The hyperfine ground state of a manganese ion with 19 nuclei

A spin 2, S₁, has H = Σ A S₁·I (model values, MHz) with 1 × ⁵⁵Mn (I = 5/2, A = 50), 6 × ¹H (I = 1/2, A = 20) and 12 × ¹⁴N (I = 1, A = 5). Bound the lowest energy E₀.

Bounds are rounded outwards (lower ones down, upper ones up), term by term in the sums for δ. Errors come from the printed bounds.

E₀ is at least the sum of the minima of H's parts, and for spins a ≤ b a dot product lies between −a(b+1) and ab. Nucleus by nucleus, E₀ ≥ −50×2×(5/2 + 1) − 6×20×(1/2)×(2 + 1) − 12×5×1×(2 + 1) = −710.

Call the groups' total spins S₂ to S₄. A star of bonds has no sign problem, so by Perron–Frobenius the ground state has each at its largest size, K = 5/2 for S₂, 6×1/2 = 3 for S₃ and 12×1 = 12 for S₄. Lieb–Mattis gives its total spin, S = |5/2 + 3 + 12 − 2| = 31/2. The collinear state gives E₀ ≤ −2×(50×5/2 + 20×3 + 5×12) = −490, and group by group E₀ ≥ −50×2×(5/2 + 1) − 20×2×(3 + 1) − 5×2×(12 + 1) = −640.

Slice the couplings into nested layers, each with one coupling to a sum of spins S(…):
  30 S₁·S₂ ≥ −30×2×(5/2 + 1) = −210
  15 S₁·S(2,3) ≥ −15×2×(11/2 + 1) = −195
  5 S₁·S(2,3,4) ≥ −5×2×(35/2 + 1) = −185
So E₀ ≥ −590.

Split S₁ into 4 spins 1/2, and minimize each alone. For spin 1/2 and A > 0 the ground state has every group up and the central spin down, mixed with single flip-flops. Its energy is −ΣAK/2 − δ, where the secular equation reads δ = Σ A²K/(2ΣAK + 2δ − A). Here 2ΣAK = 490 and A²K = 50²×5/2 = 6250, 20²×3 = 1200, 5²×12 = 300. The right side falls with δ, so upper and lower bounds alternate, starting from half the largest A:
  δ ≤ 25 gives δ ≥ 6250/490 + 1200/520 + 300/535 ≥ 12.75 + 2.3 + 0.56 = 15.61
  δ ≥ 15.61 gives δ ≤ 6250/471.22 + 1200/501.22 + 300/516.22 ≤ 13.27 + 2.4 + 0.59 = 16.26
  δ ≤ 16.26 gives δ ≥ 6250/472.52 + 1200/502.52 + 300/517.52 ≥ 13.226 + 2.387 + 0.579 = 16.192
  δ ≥ 16.192 gives δ ≤ 6250/472.384 + 1200/502.384 + 300/517.384 ≤ 13.231 + 2.389 + 0.58 = 16.2
So E₀ ≥ −4×(490/4 + 16.2) = −554.8.

From above, couple spins of sizes a and b to c (a ⊗ b → c), step by step. In a coupled state Sᵢ acts as gᵢS(X) (projection theorem), with g = 1 at first. Joining X to Y adds the energy G times the product S(X)·S(Y), where G = Σ A gᵢgⱼ over the bonds between them:
  Align S(2,3) to 11/2: g = 5/11 for spin 5/2 and 6/11 for spin 3.
  S₁ with S(2,3), 2 ⊗ 11/2 → 7/2: product (15.75 − 6 − 35.75)/2 = −13, G = 50×(5/11) + 20×(6/11) = 370/11, energy −4810/11; g scales by (6 − 13)/15.75 = −4/9 and 13/9.
  S(1,2,3) with S₄, 7/2 ⊗ 12 → 31/2: product (255.75 − 15.75 − 156)/2 = 42, G = 5×(−4/9) = −20/9, energy −280/3.
So E₀ ≤ −4810/11 − 280/3 = −17510/33, with S = 31/2.

Diagonalizing 35 states certifies −549.55 ≤ E₀ ≤ −549.54 MHz. Measured from the upper end, and relative to the 59.54 that it gains below the collinear state, the errors are 269% for nuclei, 152% for groups, 68% for layers, 8.8% for δ and 32% for the coupled state. At total Sᶻ = 31/2, ⟨Sᶻ⟩ ≈ −1.738 for S₁, 2.304 for S₂, 2.948 for S₃ and 11.986 for S₄.